Local energies for the spin-1/2 XXZ model on a graph of eight sites and twelve bonds

The bonds ⟨ij⟩ are 1–2, 1–3, 2–4, 2–5, 2–6, 3–5, 3–6, 3–7, 4–8, 5–8, 6–8, 7–8. H = Σ J [SᵢˣSⱼˣ + SᵢʸSⱼʸ + Δ SᵢᶻSⱼᶻ], in the sector whose total Sᶻ is N below its maximum. Enclose the lowest eigenvalue E₀ for
  (a) N = 4; J = 4; Δ = 1
  (b) N = 4; J = 4; Δ = −1/2

Bounds are rounded outwards (lower ones down, upper ones up). Percentages come from the rounded numbers as printed.

(a) Turn sites 2, 3 and 8 by π about z, which reverses the sign of the transverse terms (Marshall). No off-diagonal element is positive, so by Perron–Frobenius some ground state is nonnegative and has every symmetry. Up to the site permutations (1 4 7)(2 8 3), (5 6) and (1 4)(3 8), and flipping all spins, the amplitudes (with their weights) are ψ₁ on ↓↓↓↓↑↑↑↑ (12), ψ₂ on ↓↓↓↑↓↑↑↑ (12), ψ₃ on ↓↓↓↑↑↑↑↓ (6), ψ₄ on ↓↓↑↓↑↑↓↑ (6), ψ₅ on ↓↓↑↑↓↑↓↑ (24), ψ₆ on ↓↓↑↑↑↑↓↓ (6), ψ₇ on ↓↑↑↓↓↑↓↑ (4). The weight w counts the configurations that share an amplitude. H is symmetric for the squared norm Σ wψ², and ⟨H⟩ = Σ wψ(Hψ)/Σ wψ². On the amplitudes, H acts as
  (Hψ)₁ = −4ψ₂ − 2ψ₃ − 2ψ₄ − 4ψ₅
  (Hψ)₂ = −4ψ₁ + 2ψ₂ − 2ψ₃ − 4ψ₅
  (Hψ)₃ = −4ψ₁ − 4ψ₂ − 8ψ₃ − 8ψ₅ − 4ψ₆
  (Hψ)₄ = −4ψ₁ − 4ψ₆ − 4ψ₇
  (Hψ)₅ = −2ψ₁ − 2ψ₂ − 2ψ₃ − 6ψ₅ − 2ψ₆ − 2ψ₇
  (Hψ)₆ = −4ψ₃ − 4ψ₄ − 8ψ₅ − 4ψ₆
  (Hψ)₇ = −6ψ₄ − 12ψ₅ − 6ψ₇
The row sums are −12, −8, −28, −12, −16, −20, −24, so E₀ ≥ −28 (Gershgorin).

For any positive ψ, the lowest level is a weighted average of the entry-by-entry ratios Hψ/ψ, as the overlap of ψ with that nonnegative ground state shows. So the least ratio is a lower bound (Barta), while ⟨H⟩ is an upper bound. ψ = (2, 2, 6, 3, 3, 4, 5) gives Hψ = (−38, −28, −104, −44, −56, −76, −84), with ratios of about −19, −14, −17.33, −14.67, −18.67, −19, −16.8. The least gives E₀ ≥ −19, and ⟨H⟩ = (−912 − 672 − 3744 − 792 − 4032 − 1824 − 1680)/(48 + 48 + 216 + 54 + 216 + 96 + 100) = −6828/389 ≤ −17.5526.

ψ = (6, 5, 17, 7, 9, 12, 13) gives Hψ = (−104, −84, −300, −124, −160, −216, −228), with ratios of about −17.33, −16.8, −17.65, −17.71, −17.78, −18, −17.54. The least gives E₀ ≥ −18, and ⟨H⟩ = (−7488 − 5040 − 30600 − 5208 − 34560 − 15552 − 11856)/(432 + 300 + 1734 + 294 + 1944 + 864 + 676) ≤ −17.6655.

ψ = (29, 24, 84, 35, 45, 61, 64) gives Hψ = (−514, −416, −1488, −616, −794, −1080, −1134), with ratios of about −17.72, −17.33, −17.71, −17.6, −17.64, −17.70, −17.72. The least gives E₀ ≥ −514/29 ≥ −17.7242, and ⟨H⟩ = (−178872 − 119808 − 749952 − 129360 − 857520 − 395280 − 290304)/(10092 + 6912 + 42336 + 7350 + 48600 + 22326 + 16384) ≤ −17.6694.

Hence −17.7242 ≤ E₀ ≤ −17.6694, a gap of 0.57% of the trial energy's depth below the best unsymmetrized configuration (at −8). Numerically (uncertified) E₀ ≈ −17.6698, so the lower bound has over 99% of the slack.

(b) Now
  (Hψ)₁ = −4ψ₂ − 2ψ₃ − 2ψ₄ − 4ψ₅
  (Hψ)₂ = −4ψ₁ − ψ₂ − 2ψ₃ − 4ψ₅
  (Hψ)₃ = −4ψ₁ − 4ψ₂ + 4ψ₃ − 8ψ₅ − 4ψ₆
  (Hψ)₄ = −4ψ₁ − 4ψ₆ − 4ψ₇
  (Hψ)₅ = −2ψ₁ − 2ψ₂ − 2ψ₃ − 3ψ₅ − 2ψ₆ − 2ψ₇
  (Hψ)₆ = −4ψ₃ − 4ψ₄ − 8ψ₅ + 2ψ₆
  (Hψ)₇ = −6ψ₄ − 12ψ₅ + 3ψ₇
The row sums are −12, −11, −16, −12, −13, −14, −15, so E₀ ≥ −16.

ψ = (4, 4, 6, 4, 5, 5, 5) gives Hψ = (−56, −52, −68, −56, −63, −70, −69), with ratios of about −14, −13, −11.33, −14, −12.6, −14, −13.8. The least gives E₀ ≥ −14, and ⟨H⟩ = (−2688 − 2496 − 2448 − 1344 − 7560 − 2100 − 1380)/(192 + 192 + 216 + 96 + 600 + 150 + 100) ≤ −12.9469.

ψ = (14, 13, 18, 16, 16, 18, 18) gives Hψ = (−184, −169, −236, −200, −210, −228, −234), with ratios of about −13.14, −13, −13.11, −12.5, −13.125, −12.67, −13. The least gives E₀ ≥ −92/7 ≥ −13.1429, and ⟨H⟩ = (−30912 − 26364 − 25488 − 19200 − 80640 − 24624 − 16848)/(2352 + 2028 + 1944 + 1536 + 6144 + 1944 + 1296) ≤ −12.9944.

ψ = (70, 65, 90, 76, 80, 87, 89) gives Hψ = (−912, −845, −1168, −984, −1042, −1130, −1149), with ratios of about −13.03, −13, −12.98, −12.95, −13.025, −12.99, −12.91. The least gives E₀ ≥ −456/35 ≥ −13.0286, and ⟨H⟩ = (−766080 − 659100 − 630720 − 448704 − 2000640 − 589860 − 409044)/(58800 + 50700 + 48600 + 34656 + 153600 + 45414 + 31684) ≤ −12.9982.

Hence −13.0286 ≤ E₀ ≤ −12.9982, a gap of 0.25% of the trial energy's depth below the best unsymmetrized configuration (at −1). Numerically E₀ ≈ −12.9983, so the lower bound has over 99% of the slack.